An entropy bound for a polygonal well

(a) A particle in the plane has H = −∇² + N² (ħ²/2m = 1), where N = max[|y − 3x|, |−x − y|]. Enclose its lowest energy E₀.
(b) As in (a), with N = max[|−3x − y|, |3x − y|].
(c) As in (a), with N = max[|y − 3x|, |−6x − y|].

Bounds are rounded outwards (lower ones down, upper ones up). Percentage gaps come from the rounded numbers as printed.

(a) Cut the polygon N ≤ 1 into triangles from the origin, which come in opposite pairs. Half of the polygon's sides are
  y − 3x = 1 from (0, 1) to (−1/2, −1/2): area 1/4, |∇N|² = 10
  −x − y = 1 from (−1/2, −1/2) to (0, −1): area 1/4, |∇N|² = 2
So its area is A = 2(1/4 + 1/4) = 1, and |∇N|² has the mean μ = 2(5/2 + 1/2) = 6.

The logarithmic Sobolev inequality and Gibbs's principle give βE₀ ≥ 2 + ln(πβ/Z) for every β > 0, where Z = ∫exp(−βN²) = A/β. The best β makes the right side 2. The logarithmic Sobolev bound is E₀ ≥ 2√(π/A) = 2√(π) = 2√π > 3.54.

A maximum exceeds an average, so N² ≥ (4/5)(y − 3x)² + (1/5)(−x − y)² = 37x²/5 − 22xy/5 + y². With that oscillator's matrix M, E₀ ≥ √(tr M + 2√det M) = √(42/5 + 2√(64/25)) = √290/5 > 3.40, which is worse.

The state exp(−aN²/2) has the energy μa + 1/a. The best width of the trial state gives E₀ ≤ 2√μ = 2√6 < 4.90.

So 3.54 ≤ E₀ ≤ 4.90, a gap of 28% of the upper bound. A grid gives about 4.07 (uncertified).

(b) Half of the polygon's sides are
  −3x − y = 1 from (−1/3, 0) to (0, −1): area 1/6, |∇N|² = 10
  3x − y = 1 from (0, −1) to (1/3, 0): area 1/6, |∇N|² = 10
So its area is A = 2(1/6 + 1/6) = 2/3, and |∇N|² has the mean μ = 2(5/3 + 5/3)/(2/3) = 10.

The logarithmic Sobolev bound is E₀ ≥ 2√(π/A) = 2√(3π/2) = √6·√π > 4.34.

A maximum exceeds an average, so N² ≥ (1/2)(−3x − y)² + (1/2)(3x − y)² = 9x² + y². With that oscillator's matrix M, E₀ ≥ √(tr M + 2√det M) = √(10 + 2√9) = 4, which is worse.

The best width of the trial state gives E₀ ≤ 2√μ = 2√10 < 6.33.

So 4.34 ≤ E₀ ≤ 6.33, a gap of 31% of the upper bound. A grid gives about 4.94 (uncertified).

(c) Half of the polygon's sides are
  y − 3x = 1 from (0, 1) to (−2/9, 1/3): area 1/9, |∇N|² = 10
  −6x − y = 1 from (−2/9, 1/3) to (0, −1): area 1/9, |∇N|² = 37
So its area is A = 2(1/9 + 1/9) = 4/9, and |∇N|² has the mean μ = 2(10/9 + 37/9)/(4/9) = 47/2.

The logarithmic Sobolev bound is E₀ ≥ 2√(π/A) = 2√(9π/4) = 3√π > 5.31.

A maximum exceeds an average, so N² ≥ (1/8)(y − 3x)² + (7/8)(−6x − y)² = 261x²/8 + 39xy/4 + y². With that oscillator's matrix M, E₀ ≥ √(tr M + 2√det M) = √(269/8 + 2√(567/64)) = √(269/8 + 9√7/4) > 6.29, which is better.

The best width of the trial state gives E₀ ≤ 2√μ = 2√(47/2) = √94 < 9.70.

So 6.29 ≤ E₀ ≤ 9.70, a gap of 35% of the upper bound. A grid gives about 7.17 (uncertified).